Two unequal rooms joined by two doors

The hard box 0 < x < 11, 0 < y < 8 has a thin hard wall at x = 9, open for 1 < y < 3 and 5 < y < 7. Bound the lowest levels of the continuum −∇².

Bounds, including those on the lowest level's shift, are rounded outwards (lower ones down, upper ones up). Gaps, percentages and the shift come from the printed numbers.

Without the wall, the first levels are 185π²/7744 = 0.2358 and 377π²/7744 = 0.4805. With the doors shut, the first is 145π²/5184 = 0.2760595. At energy E, the mode sin qy with q = mπ/8 has κ = √(q² − E), and with unit value at the wall and zero at both ends, its slope drops there by D = κ(coth 9κ + coth 2κ).

Weinstein's method lowers the levels by relaxing ψ = 0 on the wall to the single condition ∫gψ dy = 0. Take g = 1 on (0, 0.75), 7 on (0.75, 1), 12 on (3, 3.25), 6 on (3.25, 4.75), 12 on (4.75, 5), 7 on (7, 7.25) and 1 on (7.25, 8), so that G = ∫g sin qy dy = [1 + 6 cos(3q/4) − 7 cos(q) + 12 cos(3q) − 6 cos(13q/4) + 6 cos(19q/4) − 12 cos(5q) + 7 cos(7q) − 6 cos(29q/4) − cos(8q)]/q. At E = 0.27:

m | κ | D | G | G²/D ≤
1 | 0.3402755i | −3.8718 | 15.9154 | −65.42
3 | 1.0573 | 2.146 | −7.335 | 25.08
5 | 1.8935 | 3.789 | 9.557 | 24.11
7 | 2.6993 | 5.399 | 3.884 | 2.80
9 | 3.496 | 6.992 | −2.968 | 1.26
11 | 4.2883 | 8.577 | 3.799 | 1.69
13 | 5.079 | 10.16 | −5.327 | 2.80
15 | 5.868 | 11.74 | −2.838 | 0.69
17 | 6.656 | 13.31 | 1.980 | 0.30
19 | 7.443 | 14.89 | −3.199 | 0.69

The modes that the table skips have G = 0. The later terms add at most 4.58, for a total of at most −1.42. A negative total means that the constraint removes the one level below E, so λ₁ ≥ 0.27. From above, let ψ solve −∇²ψ = Eψ in each room. Across the doors it is piecewise linear, with 0 at the ends and 5 at 1.5, 6 at 2, 6 at 2.5, 6 at 5.5, 6 at 6 and 5 at 6.5. Its transform is F = [−10 sin(q) + 8 sin(3q/2) + 2 sin(2q) + 12 sin(5q/2) − 12 sin(3q) − 12 sin(5q) + 12 sin(11q/2) + 2 sin(6q) + 8 sin(13q/2) − 10 sin(7q)]/q². At E = 0.272:

m | κ | D | F | F²D ≤
1 | 0.343202i | −6.078 | 11.9708 | −870.9
3 | 1.0564 | 2.144 | 10.022 | 215.4
5 | 1.893 | 3.788 | −8.440 | 269.9
7 | 2.699 | 5.398 | −4.318 | 100.7
9 | 3.4956 | 6.991 | 2.617 | 47.9
11 | 4.288 | 8.576 | −0.445 | 1.7
13 | 5.078 | 10.16 | 1.030 | 10.8
15 | 5.867 | 11.73 | 1.609 | 30.4
17 | 6.655 | 13.31 | −1.253 | 20.9
19 | 7.443 | 14.89 | −0.482 | 3.5

The modes that the table skips have F = 0. The later terms add at most 14.2, for a total of at most −155.5. This has the sign of ∫|∇ψ|² − Eψ², so λ₁ ≤ 0.272. With several functions of each kind the sums become matrices, whose negative eigenvalues count the levels. The first row below starts afresh, with a constant g on each piece of wall and a single hat function in each door, and later rows subdivide these, most finely near the wall's tips.

functions g, ψ | λ₁ | λ₂ | λ₃ | λ₄ | λ₁'s gap/shift | time
3, 2 | 0.2692 to 0.2721 | 0.610 to 0.624 | 0.711 to 0.730 | 0.986 to 1.064 | 52% | 0.1 s
12, 10 | 0.27015 to 0.27083 | 0.6148 to 0.6181 | 0.7249 to 0.7267 | 1.042 to 1.051 | 12% | 0.2 s
22, 18 | 0.27039 to 0.27057 | 0.6160 to 0.6169 | 0.7255 to 0.7261 | 1.045 to 1.048 | 3.2% | 0.3 s
46, 38 | 0.270470 to 0.270487 | 0.6163 to 0.6165 | 0.7257 to 0.7259 | 1.046 to 1.047 | 0.31% | 0.6 s

The shift of λ₁ from the shut room is 0.005572 to 0.005590, and the table divides by the first. That is 14% of what removing the wall would give, with 50% of it open.